Heisenberg network of six spins with a mode that reaches two spins

With Pauli matrices X, Y, Z, and no cut-off on the quanta, whose energy is the unit,
H = h + a†a + gV(a + a†), g = 0.6,
h = 0.5(X₁X₂ + Y₁Y₂ + Z₁Z₂ + X₂X₃ + Y₂Y₃ + Z₂Z₃ + X₂X₅ + Y₂Y₅ + Z₂Z₅ + X₃X₄ + Y₃Y₄ + Z₃Z₄ + X₃X₆ + Y₃Y₆ + Z₃Z₆ + X₄X₅ + Y₄Y₅ + Z₄Z₅ + X₄X₆ + Y₄Y₆ + Z₄Z₆ + X₅X₆ + Y₅Y₆ + Z₅Z₆),
V = Z₂ + Z₅.
Enclose the lowest energy E.

Bounds are rounded outwards (lower ones down, upper ones up). Gaps come from the printed numbers.

h has the lowest level −5.562. With |A|² = A†A, dropping |a + gV|² leaves h − 0.36V² ≥ −6.109, where
V² = 2 + 2Z₂Z₅.
The bound ignores the commutators
C = [h, V] = −i(X₁Y₂ − Y₁X₂ − X₂Y₃ + Y₂X₃ + X₄Y₅ − Y₄X₅ − X₅Y₆ + Y₅X₆),
D = [V, C] = −2(X₁X₂ + Y₁Y₂ + X₂X₃ + Y₂Y₃ + X₄X₅ + Y₄Y₅ + X₅X₆ + Y₅Y₆),
C†C = 8 − 2(Z₁Z₂ − X₁X₃ − Y₁Y₃ + Z₂Z₃ + Z₄Z₅ − X₄X₆ − Y₄Y₆ + Z₅Z₆) + 2(X₁Y₂X₄Y₅ − X₁Y₂Y₄X₅ − Y₁X₂X₄Y₅ + Y₁X₂Y₄X₅ − X₁Y₂X₅Y₆ + X₁Y₂Y₅X₆ + Y₁X₂X₅Y₆ − Y₁X₂Y₅X₆ − X₂Y₃X₄Y₅ + X₂Y₃Y₄X₅ + Y₂X₃X₄Y₅ − Y₂X₃Y₄X₅ + X₂Y₃X₅Y₆ − X₂Y₃Y₅X₆ − Y₂X₃X₅Y₆ + Y₂X₃Y₅X₆).

Eigenstates have ⟨[H, Va]⟩ = ⟨(C − V)a − gV²⟩ = 0. Adding cg times this and its adjoint turns the square into |a + g(1 − c)V − gcC|², and leaves h − g²[(1 + c²)V² − c(1 − c)D + c²C†C]. Its lowest level, a lower bound on E for any c, is at least −5.949 at c = 0.05, −5.841 at 0.1, −5.788 at 0.15, −5.791 at 0.2 and −5.853 at 0.25 (near the best of eleven values tried, 20 ms in all). For c = 0.15 the operator is
h − 0.3681V² + 0.0459D − 0.0081C†C = −0.801 + 0.4082(X₁X₂ + Y₁Y₂ + X₂X₃ + Y₂Y₃ + X₄X₅ + Y₄Y₅ + X₅X₆ + Y₅Y₆) + 0.5162(Z₁Z₂ + Z₂Z₃ + Z₄Z₅ + Z₅Z₆) − 0.0162(X₁X₃ + Y₁Y₃) + 0.5(X₂X₅ + Y₂Y₅ + X₃X₄ + Y₃Y₄ + Z₃Z₄ + X₃X₆ + Y₃Y₆ + Z₃Z₆ + Z₄Z₆) − 0.2362Z₂Z₅ + 0.4838(X₄X₆ + Y₄Y₆) − 0.0162(X₁Y₂X₄Y₅ − X₁Y₂Y₄X₅ − Y₁X₂X₄Y₅ + Y₁X₂Y₄X₅ − X₁Y₂X₅Y₆ + X₁Y₂Y₅X₆ + Y₁X₂X₅Y₆ − Y₁X₂Y₅X₆ − X₂Y₃X₄Y₅ + X₂Y₃Y₄X₅ + Y₂X₃X₄Y₅ − Y₂X₃Y₄X₅ + X₂Y₃X₅Y₆ − X₂Y₃Y₅X₆ − Y₂X₃X₅Y₆ + Y₂X₃Y₅X₆).

The adiabatic bound works with the coordinate q = (a + a†)/2 instead. The zero-point energy of an oscillator of frequency κ gives a†a ≥ (1 − κ²)q² − (1 − κ)/2, and what is left can be minimized at each q. The lowest level of h + 1.2qV is concave in q, so it lies above its chords, and its slope is at most 2.4 in size. At q = 0, ±0.2, …, ±1.4 it is at least −5.562, −5.582, −5.644, −5.748, −5.897, −6.093, −6.333, −6.616. With κ = 0.6 the worst piece is −5.562 − 0.1q + 0.64q² − 0.2, at q ≈ 0.078, so E ≥ −5.766. A finer and wider grid gives −5.737 at κ = 0.65, and a coherent state at q = 0 gives E ≤ −5.561.

Ritz gives −5.660 with 1 quantum, −5.6787 with 2 and −5.68346 with 4. From below, E ≥ x if every 64×64 pivot Fₙ = h + n − x − (n + 1)g²VFₙ₊₁⁻¹V is positive, where a completed square shows Fₙ ≥ n/2 for large n. With that and Ritz at 18 quanta, E is in [−5.6836222, −5.6836221] (0.1 s). Relative to the shift from h's level (≈ 0.122) the gaps are 349% (square), 86% (commutator) and 44% (adiabatic).

uncertified means | h | V² | D | C†C
lowest level at c = 0 | −5.46 | 1.80 | 10.38 | 16.47
at c = 0.15 | −5.50 | 1.67 | 10.17 | 17.30
Ritz state, with ⟨a†a⟩ ≈ 0.060 | −5.43 | 1.50 | 9.61 | 19.24

As g varies, with the lower bounds on the left:
g | square | commutator (c) | adiabatic (κ) | E | coherent state
0.15 | −5.591 | −5.573 (0.15) | −5.572 (0.98) | [−5.568, −5.567] | −5.561
0.3 | −5.681 | −5.609 (0.15) | −5.597 (0.93) | [−5.588, −5.587] | −5.561
0.45 | −5.846 | −5.676 (0.15) | −5.652 (0.82) | [−5.623, −5.622] | −5.561
0.6 | −6.109 | −5.788 (0.15) | −5.737 (0.65) | [−5.684, −5.683] | −5.561
0.9 | −7.084 | −6.282 (0.2) | −6.372 (0.1) | [−6.086, −6.085] | −5.897
1.2 | −8.924 | −8.192 (0.1) | −8.572 (0.05) | [−8.103, −8.102] | −8.081